Is the ground state in a magnetic field rotationally symmetric?

(a) A particle in the plane has H = −∇² − BL + B²r²/4 + v, with L its angular momentum, B = 10 and v = 2r⁴ + 1/r². Let E(m) be its lowest energy with L = m. Without a field the ground state has m = 0. Prove or refute that it still has.
(b) As in (a), with v = 2r⁴ + 2/r².
(c) As in (a), with v = 2r⁴ + 4/r².

Bounds are rounded outwards (lower ones down, upper ones up). Differences and percentages come from the rounded numbers as printed.

(a) For ψ = rᵐe^(imθ)f(r) with m ≥ 0, f is a radial function in 2m + 2 dimensions with V = v + B²r²/4 − mB, and E(−m) = E(m) + 2mB.

For m = 3, V = 2r⁴ + 25r² − 30 + 1/r². Take f = φ = e^(−5r²/2), so that f′/φ = −5r. Averaging over the normalized φ², ⟨rⁿ⁺²⟩/⟨rⁿ⟩ = (n + 8)/10, so ⟨1/r²⟩ = 5/3, ⟨r²⟩ = 4/5 and ⟨r⁴⟩ = 4/5. Then
  kinetic = ⟨25r²⟩ = 20
  potential = ⟨2r⁴ + 25r² − 30 + 1/r²⟩ = 8/5 + 20 − 30 + 5/3 = −101/15
and E(3) ≤ 20 − 101/15 = 199/15 < 13.27.

For m = 0, V = 2r⁴ + 25r² + 1/r². For real W(r), integrating ‖ψ′ + Wψ‖² by parts gives H = A†A + U, with A = d/dr + W and U = V + div W − W², where div W = W′ + W/r (it is enough to treat ψ that vanish near r = 0). As A†A ≥ 0, E(0) ≥ inf U, and a number lies under U if the difference can be written with no negative term. With W = ar, U = 2r⁴ + (25 − a²)r² + 2a + 1/r², and inf U is largest near a = 3.61. For W = 4r,
  div W = 8 and W² = 16r²
  U = 2r⁴ + 9r² + 8 + 1/r²
  r²(U − 14) = 2r⁶ + 9r⁴ − 6r² + 1 = 9(r² − 1/3)² + 2r⁶ ≥ 0
so E(0) ≥ 14.

So the claim is false. Uncertified, the levels for m = 0 to 5 are 20.457, 14.767, 13.388, 13.215, 13.527 and 14.122. The proved E(0) − E(3) ≥ 14 − 13.27 = 0.73 is 10% of the numerical difference.

(b) For m = 4, V = 2r⁴ + 25r² − 40 + 2/r². Take f = φ = e^(−5r²/2), so that f′/φ = −5r. Averaging over the normalized φ², ⟨rⁿ⁺²⟩/⟨rⁿ⟩ = (n + 10)/10, so ⟨1/r²⟩ = 5/4, ⟨r²⟩ = 1 and ⟨r⁴⟩ = 6/5. Then
  kinetic = ⟨25r²⟩ = 25
  potential = ⟨2r⁴ + 25r² − 40 + 2/r²⟩ = 12/5 + 25 − 40 + 5/2 = −101/10
and E(4) ≤ 25 − 101/10 = 149/10 = 14.9.

For m = 0, V = 2r⁴ + 25r² + 2/r². With W = ar, U = 2r⁴ + (25 − a²)r² + 2a + 2/r², and inf U is largest near a = 2.96. For W = 3r,
  div W = 6 and W² = 9r²
  U = 2r⁴ + 16r² + 6 + 2/r²
  r²(U − 52/3) = 2r⁶ + 16r⁴ − 34r²/3 + 2 = (r² − 1/3)²(2r² + 52/3) + 2/27 ≥ 0
so E(0) ≥ 52/3 > 17.33.

So the claim is false. Uncertified, the levels for m = 0 to 5 are 24.767, 18.090, 15.642, 14.863, 14.818 and 15.183. The proved E(0) − E(4) ≥ 17.33 − 14.9 = 2.43 is 24% of the numerical difference.

(c) For m = 5, V = 2r⁴ + 25r² − 50 + 4/r². Take f = φ = r e^(−3r²), so that f′/φ = 1/r − 6r. Averaging over the normalized φ², ⟨rⁿ⁺²⟩/⟨rⁿ⟩ = (n + 14)/12, so ⟨1/r²⟩ = 1, ⟨r²⟩ = 7/6 and ⟨r⁴⟩ = 14/9. Then
  kinetic = ⟨36r² − 12 + 1/r²⟩ = 42 − 12 + 1 = 31
  potential = ⟨2r⁴ + 25r² − 50 + 4/r²⟩ = 28/9 + 175/6 − 50 + 4 = −247/18
and E(5) ≤ 31 − 247/18 = 311/18 < 17.28.

For m = 0, V = 2r⁴ + 25r² + 4/r². With W = ar, U = 2r⁴ + (25 − a²)r² + 2a + 4/r², and inf U is largest near a = 2.31. For W = 2r,
  div W = 4 and W² = 4r²
  U = 2r⁴ + 21r² + 4 + 4/r²
  r²(U − 45/2) = 2r⁶ + 21r⁴ − 37r²/2 + 4 = (r² − 1/2)²(2r² + 7) + 16(r² − 3/8)² ≥ 0
so E(0) ≥ 45/2 = 22.5.

So the claim is false. Uncertified, the levels for m = 0 to 5 are 30.903, 23.388, 19.660, 17.957, 17.302 and 17.251. The proved E(0) − E(5) ≥ 22.5 − 17.28 = 5.22 is 38% of the numerical difference.